The anatomy of a DQG certificate for singlet CuB, (10e, 8o)

The bond length is set to 1.91 Å. H is the Coulomb Hamiltonian of 10 electrons in the 8 natural orbitals of a ¹A₁ CASSCF/def2-TZVP solution, with 12 inner orbitals (8 a₁, 2 b₁, 2 b₂) kept full. This finite model is defined by its integrals in double precision, and its lower bounds say nothing about the continuum.

Orbitals (C2v labels; main atomic weights; outer means beyond the valence shells):
1 (a₂): Cu 3dδ
2 (a₁): σ; B 2p 39%, Cu 4s 31%
3 (b₁), 4 (b₂): Cu 3dπ
5 (a₁): Cu 3dσ
6 (a₁): partly outer Cu dσ
7 (b₁), 8 (b₂): outer Cu dπ

The determinant Φ with occupations |22222000⟩ lies at −1663.4412 hartree. E is H's lowest singlet eigenvalue, in millihartree (mEh) from there, and −E will be called the correlation energy. Which spin and symmetry blocks of the D, Q and G conditions carry the lower bound, and which squares hold its slack?

Energy bounds are rounded outwards (lower ones down, upper ones up). The gaps and percentages that follow come from the printed numbers, except the channels' shares in Φ and Ψ, which are rounded to add up to 100%.

⟨H⟩ is linear in the one- and two-electron density matrices (the moments), so its minimum under conditions that every state obeys is a lower bound, here certified in interval arithmetic. The minimizing moments are called the optimum. With annihilators a, occupations n = a†a and their total N, ⟨B†B⟩ ≥ 0 for any linear combination B of monomials aa (D), a†a† (Q) or a†a (G). For aaa (T1) or a†aa (T2), the three-electron terms cancel in ⟨B†B + BB†⟩ ≥ 0. T2′ is ⟨B†B + CC†⟩ ≥ 0, where C is of type a†aa and B adds single annihilators to it. The moments are spin-invariant, and obey the sum rules ⟨X(N − 10)⟩ = ⟨XS_z⟩ = 0 for X = 1 or a†a. So the 10 electrons form 15 singlet and 30 triplet pairs, and the 6 holes 6 and 9. The singlet operators are P(p,q) = (a_p↑a_q↓ + a_q↑a_p↓)/√2, P(p,p) = a_p↑a_p↓ and C(p,q) = (a†_p↑a_q↑ + a†_p↓a_q↓)/√2, and the triplets are represented by R(p,q) = a_p↑a_q↑ and M(p,q) = a†_p↑a_q↓. Each condition thus splits into a singlet and a triplet channel, which are matrices with a row for each operator.

Full CI (318 ¹A₁ functions) gives a state Ψ with the leading weights |22222000⟩ 0.965, |22121110⟩ 0.0080, |22211101⟩ 0.0080, |22112011⟩ 0.0061, |22220200⟩ 0.0037, |22022020⟩ 0.0030 and occupations 2.000, 1.997, 1.978, 1.978, 1.975, 0.027, 0.022, 0.022. Ψ proves E ≤ −121.259 and is numerically exact, so a lower bound's gap to that is its own slack. DQG gives E ≥ −124.09 in 0.4 s, a gap of 2.831 mEh, or 2.3% of the correlation energy.

The multipliers found write H − L = Σ w B†B, with L the bound and w ≥ 0 in mEh, up to the sum rules and the spin average. So in Φ the squares add up to −L = 124.09 mEh. These are the largest, with the leading terms of each normalized B (all such details are uncertified).
block | terms of B that annihilate Φ | its other terms | w | ⟨B†B⟩ in Φ | product
G singlet A₁ | 0.55 C(3,7) + 0.55 C(4,8) + 0.52 C(5,6) + … | −0.25 C(2,2) + 0.13 C(6,5) + 0.12 C(7,3) + 0.12 C(8,4) + 0.09 C(3,3) + … | 2195 | 0.046 | 101
G triplet A₁ | 0.60 M(3,7) + 0.60 M(4,8) + 0.47 M(5,6) + … | −0.04 M(7,3) − 0.04 M(8,4) − 0.04 M(6,5) | 1077 | 0.0055 | 5.92
Q singlet A₁ | 0.99 P†(2,2) + … | 0.03 P†(6,6) + 0.02 P†(7,7) + 0.02 P†(8,8) | 1783 | 0.0020 | 3.57
D singlet A₁ | 0.59 P(7,7) + 0.59 P(8,8) + 0.55 P(6,6) + … | 0.04 P(3,3) + 0.04 P(4,4) + 0.04 P(5,5) + 0.04 P(2,2) + 0.01 P(1,1) | 378 | 0.0069 | 2.61
That is 91% of the sum.

In Ψ they add up to the gap, and the bound would be exact if every B annihilated Ψ. These are the largest there.
block | terms of B that annihilate Φ | its other terms | w | ⟨B†B⟩ in Ψ | product
G singlet A₁ | 0.55 C(3,7) + 0.55 C(4,8) + 0.52 C(5,6) + … | −0.25 C(2,2) + 0.13 C(6,5) + 0.12 C(7,3) + 0.12 C(8,4) + 0.09 C(3,3) + … | 2195 | 0.00040 | 0.878
G singlet A₂ | 0.64 C(3,8) + 0.64 C(4,7) − 0.38 C(1,6) + … | −0.02 C(6,1) − 0.01 C(7,4) − 0.01 C(8,3) | 618 | 0.00024 | 0.148
G singlet A₁ | 0.70 C(3,7) − 0.70 C(4,8) + 0.11 C(7,7) + … | 0.07 C(3,3) − 0.07 C(4,4) − 0.01 C(7,3) + 0.01 C(8,4) | 570 | 0.00023 | 0.131
G triplet A₁ | 0.60 M(3,7) + 0.60 M(4,8) + 0.47 M(5,6) + … | −0.04 M(7,3) − 0.04 M(8,4) − 0.04 M(6,5) | 1077 | 0.00012 | 0.129
That is 45% of the sum.

Each channel's share of those two sums, over all its squares before rounding, and the bound without it:
channel | rows | in Φ | in Ψ | E ≥ without it | factor on the gap
D singlet | 36 | 2% | 2% | −125.46 | ×1.48
D triplet | 28 | < 1% | < 1% | −124.09 | ×1.00
Q singlet | 36 | 7% | 16% | −131.09 | ×3.47
Q triplet | 28 | 2% | 12% | −125.81 | ×1.61
G singlet | 64 | 84% | 61% | −726 | ×214
G triplet | 64 | 5% | 9% | −128.39 | ×2.52

Without the G singlet, the optimum violates G, for example on orbitals 3 [Cu 3dπ], 5 [Cu 3dσ], 6 [partly outer Cu dσ] and 7 [outer Cu dπ]. Take B₁ = a†₇↑a₃↑, B₂ = a†₆↓a₅↓ and B₃ = a†₅↑a₆↑.
rounded mean of | Ψ | optimum
B₁†B₁ = n₃↑(1−n₇↑) = n₃↑ − n₃↑n₇↑ | 0.989 | 0.917
B₂†B₂ = n₅↓(1−n₆↓) = n₅↓ − n₅↓n₆↓ | 0.987 | 0.916
B₃†B₃ = (1−n₅↑)n₆↑ = n₆↑ − n₅↑n₆↑ | 0.012 | 0.082
B₁†B₂ = a†₃↑a₇↑a†₆↓a₅↓ = −a†₃↑a†₆↓a₇↑a₅↓ | 0.009 | 0.004
B₁†B₃ = a†₃↑a₇↑a†₅↑a₆↑ = −a†₃↑a†₅↑a₇↑a₆↑ | −0.043 | −0.267
B₂†B₃ = a†₅↓a₆↓a†₅↑a₆↑ = a†₅↑a†₅↓a₆↓a₆↑ | −0.062 | −0.267
For B = B₁ + B₂ + 3B₃, the last column gives ⟨B†B⟩ = 0.917 + 0.916 + 9×0.082 + 2×0.004 − 6×0.267 − 6×0.267 = −0.625, against 1.472 in Ψ.

Without the Q singlet, the optimum violates Q, for example on orbitals 2 [σ], 5 [Cu 3dσ] and 6 [partly outer Cu dσ]. Take B₁ = a†₆↑a†₆↓, B₂ = a†₅↑a†₅↓ and B₃ = a†₂↑a†₂↓.
rounded mean of | Ψ | optimum
B₁†B₁ = (1−n₆↑)(1−n₆↓) = 1 − n₆↑ − n₆↓ + n₆↑n₆↓ | 0.978 | 0.978
B₂†B₂ = (1−n₅↑)(1−n₅↓) = 1 − n₅↑ − n₅↓ + n₅↑n₅↓ | 0.004 | 0.004
B₃†B₃ = (1−n₂↑)(1−n₂↓) = 1 − n₂↑ − n₂↓ + n₂↑n₂↓ | 0.001 | 0.001
B₁†B₂ = a₆↓a₆↑a†₅↑a†₅↓ = a†₅↑a†₅↓a₆↓a₆↑ | −0.062 | −0.070
B₁†B₃ = a₆↓a₆↑a†₂↑a†₂↓ = a†₂↑a†₂↓a₆↓a₆↑ | −0.027 | −0.045
B₂†B₃ = a₅↓a₅↑a†₂↑a†₂↓ = a†₂↑a†₂↓a₅↓a₅↑ | 0.002 | −0.003
For B = B₁ + 6B₂ + 6B₃, the last column gives ⟨B†B⟩ = 0.978 + 36×0.004 + 36×0.001 − 12×0.070 − 12×0.045 − 72×0.003 = −0.438, against 0.234 in Ψ.

Without the G triplet, the optimum violates G, for example on orbital 2 [σ]. For B = a†₂↑a₂↓, B†B = (1−n₂↑)n₂↓ = n₂↓ − n₂↑n₂↓ has the rounded mean 0.000 in Ψ, but −0.002 in that optimum.

Without the Q triplet, the optimum violates Q, for example on orbitals 3 [Cu 3dπ] and 7 [outer Cu dπ]. For B = a†₃↑a†₇↑, B†B = (1−n₃↑)(1−n₇↑) = 1 − n₃↑ − n₇↑ + n₃↑n₇↑ has the mean 0.0002 in Ψ, but −0.0003 in that optimum.

Without the D singlet, the optimum violates D, for example on orbitals 3 [Cu 3dπ] and 7, 8 [outer Cu dπ]. Take B₁ = a₃↓a₃↑, B₂ = a₇↓a₇↑ and B₃ = a₈↓a₈↑.
rounded mean of | Ψ | optimum
B₁†B₁ = n₃↑n₃↓ | 0.9818 | 0.9821
B₂†B₂ = n₇↑n₇↓ | 0.0037 | 0.0044
B₃†B₃ = n₈↑n₈↓ | 0.0037 | 0.0044
B₁†B₂ = a†₃↑a†₃↓a₇↓a₇↑ | −0.0559 | −0.0674
B₁†B₃ = a†₃↑a†₃↓a₈↓a₈↑ | −0.0057 | −0.0166
B₂†B₃ = a†₇↑a†₇↓a₈↓a₈↑ | 0.0010 | −0.0006
For B = B₁ + 11B₂ + 4B₃, the last column gives ⟨B†B⟩ = 0.9821 + 121×0.0044 + 16×0.0044 − 22×0.0674 − 8×0.0166 − 88×0.0006 = −0.0835, against 0.3013 in Ψ.

Dropping a single symmetry block of G gives these lower bounds, and factors on the gap.
symmetry | rows | singlet | triplet
A₁ | 18 | −726 (×214) | −128.25 (×2.47)
A₂ | 14 | −127.07 (×2.05) | −124.13 (×1.01)
B₁ | 16 | −125.38 (×1.46) | −124.11 (×1.01)
B₂ | 16 | −125.38 (×1.46) | −124.11 (×1.01)

Adding three-index channels to DQG, one at a time:
added | rows | E ≥ | gap closed | seconds
T1 doublet | 168 | −123.57 | 18% | 0.8
T1 quartet | 56 | −124.00 | 3.2% | 0.5
T2′ doublet | 520 | −121.563 | 89% | 3.0
T2′ quartet | 224 | −123.31 | 28% | 0.9
all four | 968 | −121.563 | 89% | 4.3